Four polarized electrons on a sphere around a monopole

Four polarized electrons move on a continuous sphere of radius R = 0.2 bohr, pierced evenly by seven flux quanta (all Landau levels, no Zeeman term). In units of R and ħ²/mR², and with kinetic momenta π, H = Σ½πᵢ² + ΣV over six pairs, with V = 0.2/r along the chord r. E is the lowest level with L = 8.

Bounds are rounded outwards (lower ones down, upper ones up). Gaps come from the printed numbers.

Shells l = 7/2, 9/2, 11/2, 13/2, … have energies 1.75, 6.25, 11.75, 18.25, … This symmetry first occurs in the configuration (7/2)⁴, and has 1, 4, 10, 5, 7, 22, 6, … multiplets at kinetic energies 7, 11.5, 16, 17, 20.5, 21.5, 23.5, … So r ≤ 2 gives E ≥ 7 + 6 × 0.1 = 7.6.

In Legendre polynomials 1/r = ΣPₖ and r = 4/3 − (4/5)P₁ − (4/21)P₂ − (4/45)P₃ − (4/77)P₄ − … By exchange symmetry and angular momentum J, that state and the first of some other symmetries have these numbers of pairs.
pair | J | ⟨1/r⟩ = ⟨P₀⟩ + ⟨P₁⟩ + … | ⟨r⟩ | L = 8 | L = 6 | L = 5 | L = 0
(7/2)², antisymmetric | 0 | 1 − 7/9 + 7/15 − 7/33 + 7/99 + … = 8/15 | 32/17 | 0 | 1/2 | 0 | 3/2
(7/2)², antisymmetric | 2 | 1 − 17/27 + 49/225 − 1/99 − 7/297 + … ≈ 0.562176 | 1.79741 | 10/21 | 5/6 | 8/7 | 5/6
(7/2)², antisymmetric | 4 | 1 − 23/81 − 7/45 + 101/1089 + 7/891 + … ≈ 0.653032 | 1.58174 | 129/77 | 3/2 | 192/77 | 3/2
(7/2)², antisymmetric | 6 | 1 + 7/27 − 7/45 − 119/1089 − 7/297 + … ≈ 0.968784 | 1.16656 | 127/33 | 19/6 | 26/11 | 13/6
For L = 8, first order is 7 + 0.2 × (0.26770 + 1.09404 + 3.72835), so E ≤ 8.019. Bazley's V ≥ Π(ΠV⁻¹Π)⁻¹Π, with Π projecting on this configuration, puts 1/⟨r⟩ for ⟨1/r⟩, giving 7 + 0.2 × (0.26493 + 1.05917 + 3.29900) ≈ 7.925. The untouched levels start at 11.5, so E ≥ 7.924.

Projecting V + c on all products under a kinetic cut leaves the others above cut − 6c. For example 1/(V + 4.9) ≈ 0.196 − 0.00683P₁ − 0.00622P₂ − 0.00573P₃ − … Against Rayleigh–Ritz there, relative to the Coulomb shift 1.01:
cut | multiplets | c | lower | upper | gap | time
16 | 5 | 1.3 | 8.0061 | 8.0152 | 0.90% | 30 ms
21.5 | 27 | 2.2 | 8.0109 | 8.0146 | 0.37% | 0.10 s
26 | 57 | 2.9 | 8.0123 | 8.0144 | 0.21% | 0.16 s
31.5 | 136 | 3.9 | 8.0130 | 8.0143 | 0.13% | 0.38 s
38 | 287 | 4.9 | 8.01346 | 8.01424 | 0.077% | 1.4 s
At the last cut c = 0 would give 8.00786. Altogether 8.01346 ≤ E ≤ 8.01424. In the trial state's main configurations, the projected (and trial) state has weight 0.999 (0.999) in (7/2)⁴, and its pairs average P₁ ≈ 0.028 (0.028), P₂ ≈ −0.127 (−0.127) and P₃ ≈ −0.044 (−0.044).

The same method encloses those other symmetries' lowest levels.
symmetry | first in | first order | lowest level | against E
L = 6 | (7/2)⁴ | 7 + 0.2 × (0.26667 + 0.46848 + 0.97955 + 3.06782) ≈ 7.957 | [7.95289, 7.95387] | 0.05959 to 0.06135 below
L = 5 | (7/2)⁴ | 7 + 0.2 × (0.64249 + 1.62834 + 2.28985) ≈ 7.912 | [7.90934, 7.91011] | 0.10335 to 0.10490 below
L = 0 | (7/2)⁴ | 7 + 0.2 × (0.80000 + 0.46848 + 0.97955 + 2.09903) ≈ 7.869 | [7.8672, 7.8684] | 0.14506 to 0.14704 below